Bounds on the addition energy of a 10-site piece of the triangular lattice in the extended Hubbard model

The sites, with one orbital each, lie on a triangular grid:

 1   2       3   4
   5   6   7   8
     9  10

The 16 nearest-neighbour bonds are 1–2, 3–4, 5–6–7–8, 9–10, 1–5, 2–5, 2–6, 3–7, 3–8, 4–8, 5–9, 6–9, 6–10 and 7–10. The Hamiltonian is H = −t Σ hᵢⱼ + U Σ nᵢ↑nᵢ↓ + V Σ (nᵢ − 1)(nⱼ − 1), where hᵢⱼ = Σσ (c†ᵢσ cⱼσ + h.c.) hops along a bond. Here t = −1, U = 2 and V = 0.5 on the bonds, so energies are in units of |t|.

E(N) is the lowest energy of this finite lattice model with N electrons and any spin. We bound Δ = E(10) + E(8) − 2E(9).

Bounds are rounded outwards (lower ones down, upper ones up). Differences and percentages come from the printed numbers.

The one-electron levels are −2.0981, −1.7942, −1.4142, −1, −0.7200, −0.5502, 0.1525, 1.4142, 2.5180 and 3.4920, so nine free electrons leave an open shell, with one in the orbital at −0.7200. Site by site, the frontier orbital is (0.20, 0.27, −0.20, 0.55, −0.41, 0.02, −0.21, −0.20, −0.19, 0.52) at −0.7200. The interaction alone is least for occupations such as 1111111010, 1111111110 and 1111111111, with 8, 9 and 10 electrons.

energy | N = 8 | N = 9 | N = 10 | second difference
free electrons | −12.6130 | −13.3330 | −14.0530 | 0.0000
least interaction energy | 0 | 0 | 0 | 0
best determinant found (upper bounds) | −10.031 | −10.164 | −10.006 | 0.291
Lanczos vector (upper bounds) | −10.395 | −10.463 | −10.316 | 0.215

The Lanczos vectors have spins 1, 1/2 and 1. To prove Δ > 0, lower bounds on E(8) and E(10) must add up to more than 2×(−10.463) = −20.926. For each N we minimize ⟨H⟩ over moments for which ⟨A†B⟩ is a positive semidefinite matrix and ⟨A†(Σnᵢ − N)⟩ = 0, averaging over the symmetry (3↔8), and verify the dual solution in interval arithmetic. For N = 9 every multiplet has a member with total Sᶻ = ½, so that is fixed too. Rung 0 draws A and B from 1, cᵢσ, nᵢ, nᵢ↑nᵢ↓, cᵢ↑cᵢ↓ and the spins Sᵢ, and each later rung adds a family, all together with adjoints, spin-rotated images and i ↔ j.

rung | added | most moments | seconds | E(8) ≥ | E(9) ≥ | E(10) ≥ | Δ ≥ | Δ ≤
0 | – | 505 | 0.2 | −12.804 | −13.361 | −13.592 | −5.470 | 6.011
1 | nᵢ↓cᵢ↑ on the 10 sites | 725 | 0.3 | −11.887 | −12.102 | −11.968 | −2.929 | 3.493
2 | c†ᵢσ cⱼσ′ and cᵢσ cⱼσ′ on the 16 bonds | 2727 | 7.0 | −10.935 | −11.096 | −10.917 | −0.926 | 1.481
3 | Sᶻᵢcⱼ↑ + S⁻ᵢcⱼ↓ on the 16 bonds | 3941 | 20 | −10.784 | −10.932 | −10.737 | −0.595 | 1.153

No rung decides the sign of Δ, which the trial states put at 0.215. The last brackets on the three energies are 0.389, 0.469 and 0.421 wide, which makes that on Δ 1.748 wide, or 813% of the trial states' |Δ|.

Rung 2 gives these bounds when it is told less about the sector.

rung 2 with | E(8) ≥ | E(9) ≥ | E(10) ≥ | Δ ≥ | Δ ≤
no condition on Sᶻ | −10.935 | −11.119 | −10.917 | −0.926 | 1.527
only ⟨Σnᵢ⟩ = N | −10.935 | −11.120 | −10.919 | −0.928 | 1.529

These are some of the last rung's uncertified moments, with the symmetry-averaged trial states' in brackets.

moment | N = 8 | N = 9 | N = 10
⟨n₁⟩ | 0.621 (0.571) | 0.790 (0.736) | 0.881 (0.883)
⟨n₂⟩ | 0.791 (0.790) | 0.880 (0.867) | 0.957 (0.950)
⟨n₃⟩ | 0.834 (0.819) | 0.956 (0.862) | 1.201 (1.262)
⟨n₄⟩ | 0.680 (0.674) | 0.800 (0.913) | 0.843 (0.794)
⟨n₅⟩ | 0.966 (1.036) | 1.020 (1.098) | 1.083 (1.057)
⟨n₆⟩ | 0.907 (0.880) | 1.001 (0.912) | 1.071 (1.132)
⟨n₇⟩ | 0.829 (0.840) | 0.884 (0.908) | 0.890 (0.864)
Σ⟨nᵢ↑nᵢ↓⟩ | 0.882 (1.025) | 1.277 (1.432) | 1.852 (2.015)

Around other electron numbers, rung 2 gives:

N | E(N) ≥ | E(N) ≤ | Δ ≥ | trial Δ | Δ ≤
5 | −7.178 | −6.957 | – | – | –
6 | −8.941 | −8.568 | −0.244 | 0.307 | 1.053
7 | −10.202 | −9.872 | −0.132 | 0.781 | 1.441
8 | −10.935 | −10.395 | −0.508 | 0.455 | 1.535
9 | −11.096 | −10.463 | −0.926 | 0.215 | 1.481
10 | −10.917 | −10.316 | −0.675 | 0.377 | 1.579
11 | −10.211 | −9.792 | −0.533 | 0.379 | 1.217
12 | −9.200 | −8.889 | 0.220 | 0.826 | 1.448
13 | −7.347 | −7.160 | – | – | –